Ground-state bootstrap of coupled anharmonic modes

On the whole of ℝ², with ħ = 1, H = ½(p_x² + p_y²) + V and
  V = −0.5x² + x⁴ + 0.1y⁴ + 0.5x²y² + 2xy + 0.5xy².
Bound the ground energy E₀ on both sides.

Bounds, including derived ones, are rounded outwards (lower ones down, upper ones up). Widths, growth factors and percentages come from the printed numbers, and keep two significant digits.

The partial derivatives of V are
  V_x = 4x³ + xy² + 0.5y² − x + 2y
  V_y = x²y + 0.4y³ + xy + 2x
Stationarity, ⟨[H, O]⟩ = 0, gives
  O = xp_x: ⟨p_x²⟩ = 4⟨x⁴⟩ + ⟨x²y²⟩ + 0.5⟨xy²⟩ − ⟨x²⟩ + 2⟨xy⟩
  O = yp_y: ⟨p_y²⟩ = ⟨x²y²⟩ + 0.4⟨y⁴⟩ + ⟨xy²⟩ + 2⟨xy⟩
  O = p_x: 4⟨x³⟩ + ⟨xy²⟩ + 0.5⟨y²⟩ − ⟨x⟩ + 2⟨y⟩ = 0
  O = p_y: ⟨x²y⟩ + 0.4⟨y³⟩ + ⟨xy⟩ + 2⟨x⟩ = 0
So E₀ = ⟨ε⟩, with ε = 3x⁴ + 1.5x²y² + 0.3y⁴ + 1.25xy² − x² + 4xy.

Every state has ⟨O†O⟩ ≥ 0, and the ground state also has ⟨O†[H, O]⟩ ≥ 0, as O cannot lower its energy. For O = ∂_x + W, with a polynomial W, these are ⟨P⟩ ≥ 0 and ⟨N⟩ ≥ 0, where
  P = xV_x + W² − W_x, N = ½V_xx − 2WV_x + 0.5|∇W|², and likewise in the other variables.

From below:
  O = ∂_x + 0.34 + 1.6x + 0.87y − 0.61x² + 0.11xy + 0.05y²: P₁ = 4.3721x⁴ − 0.1342x³y + 0.9511x²y² + 0.011xy³ + 0.0025y⁴ − 1.952x³ − 0.7094x²y + 0.8514xy² + 0.087y³ + 1.1452x² + 4.8588xy + 0.7909y² + 2.308x + 0.4816y − 1.4844
  O = ∂_y − 0.75 + 0.99x + 0.72y + 0.72x² + 0.15xy + 0.12y²: P₂ = 0.5184x⁴ + 0.216x³y + 1.1953x²y² + 0.036xy³ + 0.4144y⁴ + 1.4256x³ + 1.3338x²y + 1.4536xy² + 0.1728y³ − 0.0999x² + 3.2006xy + 0.3384y² − 1.635x − 1.32y − 0.1575
  ε − 0.5P₁ − 0.5P₂ = 0.55475x⁴ − 0.0409x³y + 0.4268x²y² − 0.0235xy³ + 0.09155y⁴ + 0.2632x³ − 0.3122x²y + 0.0975xy² − 0.1299y³ − 1.52265x² − 0.0297xy − 0.56465y² − 0.3365x + 0.4192y + 0.82095
This equals −0.37 + vᵀGv, where the positive pivots of G's Gaussian elimination show that it is a sum of squares:
  v = (y², xy, x², y, x, 1), G = [0.09155, −0.01175, 0.204, −0.06495, 0.0425, −0.311; −0.01175, 0.0188, −0.02045, 0.00625, −0.0127, 0.0228; 0.204, −0.02045, 0.55475, −0.1434, 0.1316, −0.788; −0.06495, 0.00625, −0.1434, 0.05735, −0.03765, 0.2096; 0.0425, −0.0127, 0.1316, −0.03765, 0.05335, −0.16825; −0.311, 0.0228, −0.788, 0.2096, −0.16825, 1.19095], pivots ≈ 0.092, 0.017, 0.098, 0.011, 0.0072, 0.022
Hence E₀ ≥ −0.37.

From above:
  O = ∂_x + 2.36x + 0.418y: N₃ = −18.88x⁴ − 3.344x³y − 4.72x²y² − 0.836xy³ − 2.36xy² − 0.418y³ + 10.72x² − 8.604xy − 1.172y² + 2.372162
  O = ∂_y + 0.418x + 1.35y: N₄ = −0.836x³y − 2.7x²y² − 0.3344xy³ − 1.08y⁴ − 0.836x²y − 2.7xy² − 1.172x² − 5.4xy + 0.6y² + 0.5x + 0.998612
  −ε − 0.22N₃ − 0.37N₄ + 0.08V_x − 0.02V_y = 1.1536x⁴ + 1.045x³y + 0.5374x²y² + 0.307648xy³ + 0.0996y⁴ + 0.32x³ + 0.28932x²y + 0.3482xy² + 0.08396y³ − 0.92476x² − 0.12912xy + 0.07584y² − 0.305x + 0.16y − 0.89136208
This equals −1.44 + vᵀGv:
  v = (y², xy, x², y, x, 1), G = [0.0996, 0.153824, 0.029, 0.04198, 0.107, −0.0417; 0.153824, 0.4794, 0.5225, 0.0671, 0.216, −0.245; 0.029, 0.5225, 1.1536, −0.07134, 0.16, −0.637; 0.04198, 0.0671, −0.07134, 0.15924, 0.18044, 0.08; 0.107, 0.216, 0.16, 0.18044, 0.34924, −0.1525; −0.0417, −0.245, −0.637, 0.08, −0.1525, 0.54863792], pivots ≈ 0.10, 0.24, 0.20, 0.10, 0.0089, 0.032
Hence E₀ ≤ 1.44.

Give weight 1 to x and y and weight 2 to each momentum. Both conditions, for all O up to a total weight, and stationarity, for products of two such O, form a semidefinite program in the moments. Its least and greatest ⟨H⟩ bound E₀, and its duals are checked exactly. The width between the bounds is relative to the zero-point energy, E₀ − min V ≈ 2.41.

constraints | free moments | lower | upper | width | seconds
⟨V⟩ with position moments only | 14 | −2.1060 | none | — | 0.01
weight 2, without ⟨O†[H, O]⟩ ≥ 0 | 11 | −0.24 | none | — | 0.02
weight 2 (8 operators) | 17 | −0.24 | 0.94 | 0.49 | 0.04
weight 3 (16 operators) | 35 | 0.272 | 0.65 | 0.16 | 0.06
weight 4 (30 operators) | 52 | 0.30098 | 0.3105 | 0.0040 | 0.3
weight 5 (50 operators) | 85 | 0.3011735 | 0.301191 | 7.3×10⁻⁶ | 2
weight 6 (80 operators) | 115 | 0.30117552 | 0.30117556 | 1.7×10⁻⁸ | 15

Trial states give E₀ ≤ 0.365 (Hartree product) and E₀ ≤ 0.30117554 (44 oscillator states a variable). The bootstrap's upper bound passes the first at weight 4.

With constraints left out at weight 4, each bound's distance from the opposite end of the best interval, [0.30117552, 0.30117554], grows by the factor in brackets:

restriction | lower | upper
⟨O†O⟩ only without momenta | 0.11 (×980) | 0.63 (×35)
⟨O†[H, O]⟩ ≥ 0 only to weight 3, stationarity kept | 0.286 (×78) | 0.63 (×35)
⟨O†O⟩ only to weight 3 | 0.2957 (×28) | 0.49 (×20)
no O of weight 4 acts on x | 0.2949 (×32) | 0.48 (×19)
no O of weight 4 acts on y | 0.2951 (×31) | 0.54 (×26)

The same constraints bound other means. The further columns are uncertified.

mean of | certified at weight 4 | a loose optimum at weight 2, without ⟨O†[H, O]⟩ ≥ 0 | Hartree product state
x | [−0.649, −0.631] | −0.10 | −0.72
y | [1.187, 1.219] | 0.33 | 1.34
x² | [0.6412, 0.6475] | 0.75 | 0.69
y² | [1.924, 1.954] | 1.74 | 2.13
xy | [−0.900, −0.884] | −0.88 | −0.97
x⁴ | [0.7726, 0.7825] | 0.60 | 0.85
p_x² | [1.364, 1.380] | 0.86 | 1.49

The variance of y is at least 0.438, so the dipole sum rule makes its polarizability at least 4 × 0.438² ≥ 0.767. A Gaussian with variances 0.16 and 0.31, centred at (−0.73, 1.4), gives E₀ ≤ 0.402, above the best upper bound by 4.2% of the zero-point energy. The harmonic approximation min V + ½Σω, with min V ≈ −2.106 and ω ≈ 1.83, 3.47, gives 0.544, which is provably too high.